Zero-point energy of ²³Na¹¹⁵In from local energies

The ¹Σ⁺ state of ²³Na¹¹⁵In, not rotating, is modelled in cm⁻¹ on the whole line by

H = −0.5773 d²/dx² + V, V = 8970y² + 200y³ + 200y⁴, y = 1 − e⁻ˣ < 1.

Here x = 0.81(r − 3.248) for a bond length r in Å, and the reduced mass 19.157 u gives the kinetic coefficient K = 0.5773. V was fitted to CCSD(T)/def2-TZVPP energies from 2.84 to 3.83 Å (rms error 1 cm⁻¹ about its unrounded minimum) and made to keep a single well outside that range; the rounded numbers define H.

Enclose the lowest eigenvalue E₀, and test the spectroscopic formulas for ²³Na¹¹⁵In against it. All claims are about this model, not about experiment.

Bounds, including any figure marked "at least", are rounded outwards (lower ones down, upper ones up). Slacks and percentages come from the printed numbers.

Expanding, V = 8970(x² − 0.9777x³ + 0.5722x⁴ + …). Perturbation theory then gives levels Y₀₀ + ωₑ(v + ½) − ωₑxₑ(v + ½)², with ωₑ = 2√(0.5773·8970) = 143.9219372, ωₑxₑ = 0.5392227 and Dunham's constant Y₀₀ = 0.0031552.

A Morse curve D(y − η)² has levels (2v + 1)√(KD)(1 − η) − K(v + ½)². With D = 8922.3 and η = −7×10⁻⁵, V minus that curve is about −4.372×10⁻⁵ − 1.249y + 47.7y² + 200y³ + 200y⁴, which is at least −0.008 (lowest at y = 0.012). So

E₀ ≥ √(0.5773·8922.3)·1.00007 − 0.5773/4 − 0.008 ≥ 71.62.

For A = d/dx + W(y), H = K A†A + U with U = V − KW² + K(1 − y)dW/dy, so E₀ ≥ min U. A linear W repeats the Morse comparison. A term wy² in W would cancel the 200y³ at w ≈ 1.39, and keeps U bounded below for |w| < √(200/0.5773) = 18.6. Take

W = −0.48886 + 124.656y + 1.39y²,
U ≈ 71.82594 + 0.001538y − 1.553y² − 0.05967y³ + 198.9y⁴.

U has minima 71.82283 at y = −0.063 and 71.82299 at y = 0.062, so E₀ ≥ 71.8228. That removes 97% of the Morse bound's slack. It is still 0.0065 under the best upper bound below, 71.8292932. In an uncertified grid solution the discarded K⟨A†A⟩ accounts for under 10⁻⁵ cm⁻¹, and the rest is the mean of U above the bound.

From above, take φ = exp(−124.22x − 124.7e⁻ˣ). Integrating by parts, 249.4⟨yⁿ⁺¹⟩ = (0.96 − n)⟨yⁿ⟩ + n⟨yⁿ⁻¹⟩, so ⟨y⟩ = 0.003849, ⟨y²⟩ = 0.00400900574, ⟨y³⟩ = 1.4150×10⁻⁵ and ⟨y⁴⟩ = 4.8108×10⁻⁵. The kinetic energy is 0.5773·124.22/2, and

E₀ ≤ ⟨H⟩ ≈ 35.8561030 + 35.9607814 + 0.0028301 + 0.0096216, at most 71.829337.

The local energy Hφ/φ ≈ 71.856 − 2.88y − 7.067y² + 200y³ + 200y⁴ has variance σ² = 0.016437. Also V ≥ 8920y² − 0.1, which puts E₁ above 213.8. Temple's inequality, E₀ ≥ ⟨H⟩ − σ²/(E₁ − ⟨H⟩), then lowers ⟨H⟩ by 0.016437/(213.8 − 71.829337) ≈ 0.0001158, to E₀ ≥ 71.829220.

Now multiply φ by a polynomial F(y). Any positive ψ gives Barta's bound E₀ ≥ min Hψ/ψ, which is the factorization with W = −ψ′/ψ; a linear program chooses F for it. Temple's bound uses the F of lowest energy (Ritz's). Each slack is the distance below 71.8292932, relative to the anharmonic shift |E₀ − ωₑ/2| = 0.132.

degree ≤ | Barta | slack | Temple | slack | Ritz (upper) | time
0 | 48.88 | 17400% | 71.829220 | 0.055% | 71.829337 | 200 ms
2 | 71.69 | 106% | 71.829227 | 0.050% | 71.829327 | 300 ms
4 | 71.816 | 10% | 71.8292930 | 0.00015% | 71.8292932 | 500 ms
6 | 71.82896 | 0.25% | 71.8292931 | 7.6×10⁻⁵% | 71.8292932 | 700 ms
8 | 71.8292862 | 0.0053% | 71.8292931 | 7.6×10⁻⁵% | 71.8292932 | 1.3 s

Barta's certificate for degree ≤ 6 is F = 1 + 0.0089495y + 0.023842y² − 0.4438y³ − 0.686y⁴ − 0.488y⁵ + 0.59y⁶. Its local energy dips to 71.828967 at y = −0.125, 71.828966 at y = −0.010 and 71.828966 at y = 0.096, while φ has an rms width of 0.063 in y. Sturm's theorem shows that neither F nor (H − 71.82896)(Fφ)/φ has a root with y ≤ 1.

Barta's bound passes Temple's for φ alone at degree 8. For ²³Na¹¹⁵In the best enclosure is 71.8292931 ≤ E₀ ≤ 71.8292932 cm⁻¹. Hence ωₑ/2 = 71.961 is too high by at least 0.13, ωₑ/2 − ωₑxₑ/4 = 71.82616 is too low by at least 0.0031 and ωₑ/2 − ωₑxₑ/4 + Y₀₀ = 71.8293181 is too high by at least 2.4×10⁻⁵.

Gaps and ratios use the printed bounds unless stated. Intermediate decimals and uncertified values are each rounded from full precision. The final lower bound is the table's at degree 6, and the worked certificates are lower rungs.